An undecomino in the magnetic field B = 1.5

· ■ ■ · ·
■ ■ ■ ■ ■
■ ■ ■ ■ ·

These unit squares have the origin at the picture's lower left corner. Bound the lowest eigenvalue λ₁ of the continuum (−i∇ − A)², with curl A = B and hard walls.

Bounds, including that on |A|, are rounded outwards (lower ones down, upper ones up). Percentages come from the printed bounds.

The flux is 1.5×11/2π = 2.63 quanta. Take A = B(−0.7y + 1, 0.3x − 0.6).

hull corner | A/B | squared
(3, 3) | (−1.1, 0.3) | 1.3
(1, 3) | (−1.1, −0.3) | 1.3
(0, 2) | (−0.4, −0.6) | 0.52
(0, 0) | (1, −0.6) | 1.36
(4, 0) | (1, 0.6) | 1.36
(5, 1) | (0.3, 0.9) | 0.9
(5, 2) | (−0.4, 0.9) | 0.97

So |A| ≤ 1.17B, and by the triangle inequality no √λₙ moves faster than 1.17 per unit of B. If the bound so carried for level n exceeds Ritz value n − 1, Lehmann–Goerisch restores tight lower bounds below n. Each step thus spends at least one level. At B = 0, where Lehmann–Goerisch starts the chain from Liu's bound on a higher level, 2.2791 ≤ λ₁ ≤ 2.2793. Each row carries one bound to the next field, checks it against the Ritz value below it, and encloses λ₁ there.

at the old B | new B | carried bound | Ritz | λ₁
λ₁₇ ≥ 25.66 | 0.13 | (√25.66 − 0.1521)² ≥ 24.14 | λ₁₆ ≤ 23.88 | 2.281 to 2.282
λ₁₆ ≥ 23.67 | 0.15 | (√23.67 − 0.0234)² ≥ 23.44 | λ₁₅ ≤ 23.30 | 2.282 to 2.283
λ₁₅ ≥ 23.06 | 0.16 | (√23.06 − 0.0117)² ≥ 22.94 | λ₁₄ ≤ 22.72 | 2.282 to 2.283
λ₁₄ ≥ 22.54 | 0.39 | (√22.54 − 0.2691)² ≥ 20.05 | λ₁₃ ≤ 19.97 | 2.300 to 2.301
λ₁₃ ≥ 19.92 | 0.45 | (√19.92 − 0.0702)² ≥ 19.29 | λ₁₂ ≤ 19.19 | 2.306 to 2.308
λ₁₂ ≥ 19.02 | 0.56 | (√19.02 − 0.1287)² ≥ 17.91 | λ₁₁ ≤ 17.79 | 2.322 to 2.323
λ₁₁ ≥ 17.74 | 0.78 | (√17.74 − 0.2574)² ≥ 15.63 | λ₁₀ ≤ 15.57 | 2.362 to 2.363
λ₁₀ ≥ 15.47 | 0.84 | (√15.47 − 0.0702)² ≥ 14.92 | λ₉ ≤ 14.85 | 2.375 to 2.377
λ₉ ≥ 14.75 | 0.97 | (√14.75 − 0.1521)² ≥ 13.60 | λ₈ ≤ 13.55 | 2.407 to 2.409
λ₈ ≥ 13.44 | 1.13 | (√13.44 − 0.1872)² ≥ 12.10 | λ₇ ≤ 12.04 | 2.453 to 2.454
λ₇ ≥ 11.97 | 1.25 | (√11.97 − 0.1404)² ≥ 11.01 | λ₆ ≤ 10.93 | 2.491 to 2.492
λ₆ ≥ 10.84 | 1.41 | (√10.84 − 0.1872)² ≥ 9.642 | λ₅ ≤ 9.549 | 2.548 to 2.549
λ₅ ≥ 9.461 | 1.5 | (√9.461 − 0.1053)² ≥ 8.824 | λ₄ ≤ 7.860 | 2.58340 to 2.58368

After 13 steps with 1381 quintic functions (3.4 s), 2.58340 ≤ λ₁ ≤ 2.58368, a width of 0.092% of the magnetic shift, which is about 2.58368 − 2.2791 = 0.30458. Also 4.320 ≤ λ₂ ≤ 4.322 and 5.986 ≤ λ₃ ≤ 5.988. The Landau bound λ₁ ≥ B reaches 58% of λ₁, and the diamagnetic bound, which is the field-free 2.2791, reaches 88%. Uncertified, the field-free state has the position covariance C ≈ [0.409, −0.002; −0.002, 0.250], so its shift B² det C/tr C ≈ 0.349 in the best linear gauge is 1.15 times the true one.